From DQ towards DQG, one inequality at a time: HPP with P1–P2 at 2.9 Å, (7e, 6o)

The model geometry is Cs, with these bond lengths in Å: P1–P2 2.00; P2–H 1.44. Angle: H–P2–P1 98°. From there P1–P2 is set to 2.9 Å, the pieces moving rigidly. H is the Coulomb Hamiltonian of 7 electrons in the 6 natural orbitals of a ²A′ CASSCF/cc-pVDZ solution, with 12 inner orbitals (10 a′, 2 a″) kept full. This finite model is defined by its integrals in double precision, and its lower bounds say nothing about the continuum.

Orbitals (Cs labels; main atomic weights):
1 (a′): mainly s; P1 3s 56%, P2 3s 32%
2 (a′): σ(P1–P2); P2 3p 50%, P1 3p 50%
3 (a″): π(P1–P2); P 3p 100%
4 (a′): P1 3p
5 (a″): π*(P1–P2); P 3p 100%
6 (a′): σ*(P1–P2); P1 3p 49%, P2 3p 48%

The determinant Φ with occupations |222100⟩ and unpaired spins up lies at −681.8628 hartree. E is H's lowest doublet eigenvalue, in millihartree (mEh) from there, and −E will be called the correlation energy. Starting from the DQ lower bound, how much does each short violated inequality of type G buy?

Energy bounds are rounded outwards (lower ones down, upper ones up). The gaps and percentages that follow come from the printed numbers.

⟨H⟩ is linear in the one- and two-electron density matrices (the moments), so its minimum under conditions that every state obeys is a lower bound, here certified in interval arithmetic. The minimizing moments are called the optimum. With annihilators a, occupations n = a†a and their total N, ⟨B†B⟩ ≥ 0 for any linear combination B of monomials aa (D), a†a† (Q) or a†a (G). With S_z = S = 1/2, the sum rules are ⟨X(N↑ − 4)⟩ = ⟨X(N↓ − 3)⟩ = ⟨XS₊⟩ = 0 for X = 1 or a†a.

Full CI (108 ²A′ functions) gives a state Ψ with the leading weights |222100⟩ 0.495, |220120⟩ 0.182, |221110⟩ 0.153, |211111⟩ 0.051, |202102⟩ 0.037, |200122⟩ 0.026 and occupations 1.996, 1.753, 1.338, 1.000, 0.663, 0.250. With such a weight, Φ may lie well above the Hartree–Fock determinant, which would make relative gaps look smaller. Ψ proves E ≤ −148.32 and is numerically exact, so a lower bound's gap to that is its own slack. DQ gives E ≥ −458.3, a gap of 209% of the correlation energy, and DQG gives E ≥ −153.46 (3.5%, in 0.5 s). Each step below finds a few monomials that expose a violation in the last optimum, imposes the condition on all their combinations (a small block of its matrix), and minimizes again. Progress is given as a share of the way from DQ to DQG. Moments are uncertified, and those of the DQ optimum include the occupations 1.878, 1.121, 1.235, 1.294, 0.825, 0.647.

Step 1. The optimum violates G on orbitals 2 [σ(P1–P2)], 3 [π(P1–P2)], 5 [π*(P1–P2)] and 6 [σ*(P1–P2)]. Take B₁ = a†₃↑a₂↑ and B₂ = a†₅↓a₆↓.
rounded mean of | Ψ | DQ
B₁†B₁ = n₂↑(1−n₃↑) = n₂↑ − n₂↑n₃↑ | 0.242 | 0.079
B₂†B₂ = (1−n₅↓)n₆↓ = n₆↓ − n₅↓n₆↓ | 0.083 | 0.035
B₁†B₂ = a†₂↑a₃↑a†₅↓a₆↓ = a†₂↑a†₅↓a₆↓a₃↑ | −0.087 | −0.178
In the last column the cross term's size exceeds the Cauchy–Schwarz limit √(0.079×0.035) = 0.053. For B = B₁ + B₂, ⟨B†B⟩ = 0.079 + 0.035 − 2×0.178 = −0.242, against 0.151 in Ψ. Then E ≥ −458.1, up by 0.2, and 0.1% of the way.

Step 2. The optimum violates G on orbitals 2 [σ(P1–P2)], 3 [π(P1–P2)], 5 [π*(P1–P2)] and 6 [σ*(P1–P2)]. Take B₁ = a†₅↑a₃↑, B₂ = a†₃↓a₅↓ and B₃ = a†₂↑a₆↑.
rounded mean of | Ψ | after step 1
B₁†B₁ = n₃↑(1−n₅↑) = n₃↑ − n₃↑n₅↑ | 0.597 | 0.563
B₂†B₂ = (1−n₃↓)n₅↓ = n₅↓ − n₃↓n₅↓ | 0.259 | 0.374
B₃†B₃ = (1−n₂↑)n₆↑ = n₆↑ − n₂↑n₆↑ | 0.096 | 0.329
B₁†B₂ = a†₃↑a₅↑a†₃↓a₅↓ = a†₃↑a†₃↓a₅↓a₅↑ | −0.349 | −0.438
B₁†B₃ = a†₃↑a₅↑a†₂↑a₆↑ = −a†₂↑a†₃↑a₆↑a₅↑ | 0.029 | −0.373
B₂†B₃ = a†₅↓a₃↓a†₂↑a₆↑ = −a†₂↑a†₅↓a₆↑a₃↓ | −0.026 | −0.091
For B = B₁ + B₂ + B₃, the last column gives ⟨B†B⟩ = 0.563 + 0.374 + 0.329 − 2×0.438 − 2×0.373 − 2×0.091 = −0.538, against 0.260 in Ψ. Then E ≥ −456.9, up by 1.2, and 0.5% of the way.

Step 3. The optimum violates G on orbitals 3 [π(P1–P2)], 4 [P1 3p] and 5 [π*(P1–P2)]. Take B₁ = a†₄↑a₃↓ and B₂ = a†₄↑a₅↓.
rounded mean of | Ψ | after step 2
B₁†B₁ = n₃↓(1−n₄↑) = n₃↓ − n₃↓n₄↑ | 0.017 | 0.053
B₂†B₂ = (1−n₄↑)n₅↓ = n₅↓ − n₄↑n₅↓ | 0.008 | −0.022
B₁†B₂ = (1 − n₄↑)a†₃↓a₅↓ | −0.001 | 0.162
The last column's −0.022 for B₂ is already impossible, and the cross term makes it worse. For B = B₁ − B₂, ⟨B†B⟩ = 0.053 − 0.022 − 2×0.162 = −0.293, against 0.027 in Ψ. Then E ≥ −456.7, up by 0.2, and 0.5% of the way.

Step 4. The optimum violates G on orbitals 2 [σ(P1–P2)], 4 [P1 3p] and 6 [σ*(P1–P2)]. Take B₁ = a†₆↑a₄↓ and B₂ = a†₂↑a₄↓.
rounded mean of | Ψ | after step 3
B₁†B₁ = n₄↓(1−n₆↑) = n₄↓ − n₄↓n₆↑ | 0.102 | 0.186
B₂†B₂ = (1−n₂↑)n₄↓ = n₄↓ − n₂↑n₄↓ | 0.011 | 0.082
B₁†B₂ = −n₄↓a†₂↑a₆↑ | 0.003 | 0.203
In the last column the cross term's size exceeds the Cauchy–Schwarz limit √(0.186×0.082) = 0.123. For B = B₁ − B₂, ⟨B†B⟩ = 0.186 + 0.082 − 2×0.203 = −0.138, against 0.107 in Ψ. Then E ≥ −456.6, up by 0.1, and 0.6% of the way.

Step 5. The optimum violates G on orbitals 2 [σ(P1–P2)], 3 [π(P1–P2)], 5 [π*(P1–P2)] and 6 [σ*(P1–P2)]. Take B₁ = a†₅↓a₃↓, B₂ = a†₂↑a₆↑ and B₃ = a†₃↑a₅↑.
rounded mean of | Ψ | after step 4
B₁†B₁ = n₃↓(1−n₅↓) = n₃↓ − n₃↓n₅↓ | 0.597 | 0.598
B₂†B₂ = (1−n₂↑)n₆↑ = n₆↑ − n₂↑n₆↑ | 0.096 | 0.337
B₃†B₃ = (1−n₃↑)n₅↑ = n₅↑ − n₃↑n₅↑ | 0.259 | 0.335
B₁†B₂ = a†₃↓a₅↓a†₂↑a₆↑ = −a†₂↑a†₃↓a₆↑a₅↓ | −0.097 | −0.440
B₁†B₃ = a†₃↓a₅↓a†₃↑a₅↑ = a†₃↑a†₃↓a₅↓a₅↑ | −0.349 | −0.277
B₂†B₃ = a†₆↑a₂↑a†₃↑a₅↑ = −a†₃↑a†₆↑a₅↑a₂↑ | 0.075 | −0.105
For B = B₁ + B₂ + B₃, the last column gives ⟨B†B⟩ = 0.598 + 0.337 + 0.335 − 2×0.440 − 2×0.277 − 2×0.105 = −0.374, against 0.210 in Ψ. Then E ≥ −456.1, up by 0.5, and 0.7% of the way.

Step 6. The optimum violates G on orbitals 2 [σ(P1–P2)], 3 [π(P1–P2)], 5 [π*(P1–P2)] and 6 [σ*(P1–P2)]. Take B₁ = a†₅↑a₆↑ and B₂ = a†₃↓a₂↓.
rounded mean of | Ψ | after step 5
B₁†B₁ = (1−n₅↑)n₆↑ = n₆↑ − n₅↑n₆↑ | 0.085 | 0.103
B₂†B₂ = n₂↓(1−n₃↓) = n₂↓ − n₂↓n₃↓ | 0.339 | 0.082
B₁†B₂ = a†₆↑a₅↑a†₃↓a₂↓ = a†₃↓a†₆↑a₅↑a₂↓ | −0.115 | −0.219
In the last column the cross term's size exceeds the Cauchy–Schwarz limit √(0.103×0.082) = 0.092. For B = B₁ + B₂, ⟨B†B⟩ = 0.103 + 0.082 − 2×0.219 = −0.253, against 0.194 in Ψ. Then E ≥ −455.7, up by 0.4, and 0.9% of the way.

Step 7. The optimum violates G on orbitals 3 [π(P1–P2)], 4 [P1 3p], 5 [π*(P1–P2)] and 6 [σ*(P1–P2)]. Take B₁ = a†₆↑a₅↓ and B₂ = a†₃↑a₄↓.
rounded mean of | Ψ | after step 6
B₁†B₁ = n₅↓(1−n₆↑) = n₅↓ − n₅↓n₆↑ | 0.210 | 0.121
B₂†B₂ = (1−n₃↑)n₄↓ = n₄↓ − n₃↑n₄↓ | 0.008 | 0.078
B₁†B₂ = a†₅↓a₆↑a†₃↑a₄↓ = a†₃↑a†₅↓a₆↑a₄↓ | 0.000 | 0.180
In the last column the cross term's size exceeds the Cauchy–Schwarz limit √(0.121×0.078) = 0.097. For B = B₁ − B₂, ⟨B†B⟩ = 0.121 + 0.078 − 2×0.180 = −0.161, against 0.218 in Ψ. Then E ≥ −455.7, with no visible gain.

Step 8. The optimum violates G on orbitals 3 [π(P1–P2)], 4 [P1 3p] and 5 [π*(P1–P2)]. Take B₁ = a†₃↑a₄↑, B₂ = a†₅↓a₄↓ and B₃ = a†₃↓a₄↓.
rounded mean of | Ψ | after step 7
B₁†B₁ = (1−n₃↑)n₄↑ = n₄↑ − n₃↑n₄↑ | 0.265 | 0.251
B₂†B₂ = n₄↓(1−n₅↓) = n₄↓ − n₄↓n₅↓ | 0.129 | 0.227
B₃†B₃ = (1−n₃↓)n₄↓ = n₄↓ − n₃↓n₄↓ | 0.121 | 0.210
B₁†B₂ = a†₄↑a₃↑a†₅↓a₄↓ = a†₄↑a†₅↓a₄↓a₃↑ | −0.167 | −0.147
B₁†B₃ = a†₄↑a₃↑a†₃↓a₄↓ = −a†₃↓a†₄↑a₄↓a₃↑ | 0.055 | 0.171
B₂†B₃ = −n₄↓a†₃↓a₅↓ | 0.001 | 0.223
For B = B₁ + B₂ − B₃, the last column gives ⟨B†B⟩ = 0.251 + 0.227 + 0.210 − 2×0.147 − 2×0.171 − 2×0.223 = −0.394, against 0.069 in Ψ. Then E ≥ −454.9, up by 0.8, and 1.1% of the way.

Step 9. The optimum violates G on orbitals 2 [σ(P1–P2)], 3 [π(P1–P2)], 5 [π*(P1–P2)] and 6 [σ*(P1–P2)]. Take B₁ = a†₃↑a₂↓ and B₂ = a†₅↑a₆↓.
rounded mean of | Ψ | after step 8
B₁†B₁ = n₂↓(1−n₃↑) = n₂↓ − n₂↓n₃↑ | 0.211 | 0.068
B₂†B₂ = (1−n₅↑)n₆↓ = n₆↓ − n₅↑n₆↓ | 0.046 | 0.031
B₁†B₂ = a†₂↓a₃↑a†₅↑a₆↓ = a†₂↓a†₅↑a₆↓a₃↑ | 0.026 | 0.111
In the last column the cross term's size exceeds the Cauchy–Schwarz limit √(0.068×0.031) = 0.046. For B = B₁ − B₂, ⟨B†B⟩ = 0.068 + 0.031 − 2×0.111 = −0.123, against 0.205 in Ψ. Then E ≥ −454.7, up by 0.2, and 1.2% of the way.

Step 10. The optimum violates G on orbitals 2 [σ(P1–P2)], 4 [P1 3p] and 6 [σ*(P1–P2)]. Take B₁ = a†₄↑a₂↓ and B₂ = a†₄↑a₆↓.
rounded mean of | Ψ | after step 9
B₁†B₁ = n₂↓(1−n₄↑) = n₂↓ − n₂↓n₄↑ | 0.102 | 0.050
B₂†B₂ = (1−n₄↑)n₆↓ = n₆↓ − n₄↑n₆↓ | 0.011 | 0.011
B₁†B₂ = (1 − n₄↑)a†₂↓a₆↓ | 0.003 | 0.119
In the last column the cross term's size exceeds the Cauchy–Schwarz limit √(0.050×0.011) = 0.023. For B = B₁ − B₂, ⟨B†B⟩ = 0.050 + 0.011 − 2×0.119 = −0.177, against 0.107 in Ψ. Then E ≥ −454.4, up by 0.3, and 1.3% of the way.

Some later steps, taken in the same way:
step | type | the block's lowest eigenvalue | E ≥ | of the way | gap over −E
15 | G | −0.038 | −452.9 | 1.8% | 205%
20 | G | −0.050 | −452.2 | 2.0% | 205%
30 | G | −0.025 | −450.1 | 2.7% | 203%
40 | G | −0.020 | −448.9 | 3.1% | 203%

At step 10, withdrawing the block of step 1, 2, 3, 4, 5, 6, 7, 8, 9 or 10 would cost 0.3, 2.3, 0.5, under 0.1, 1.6, under 0.1, under 0.1, 1.2, 0.5 or 0.3 mEh. After step 40, the whole matrix still has an eigenvalue of −0.98 in G.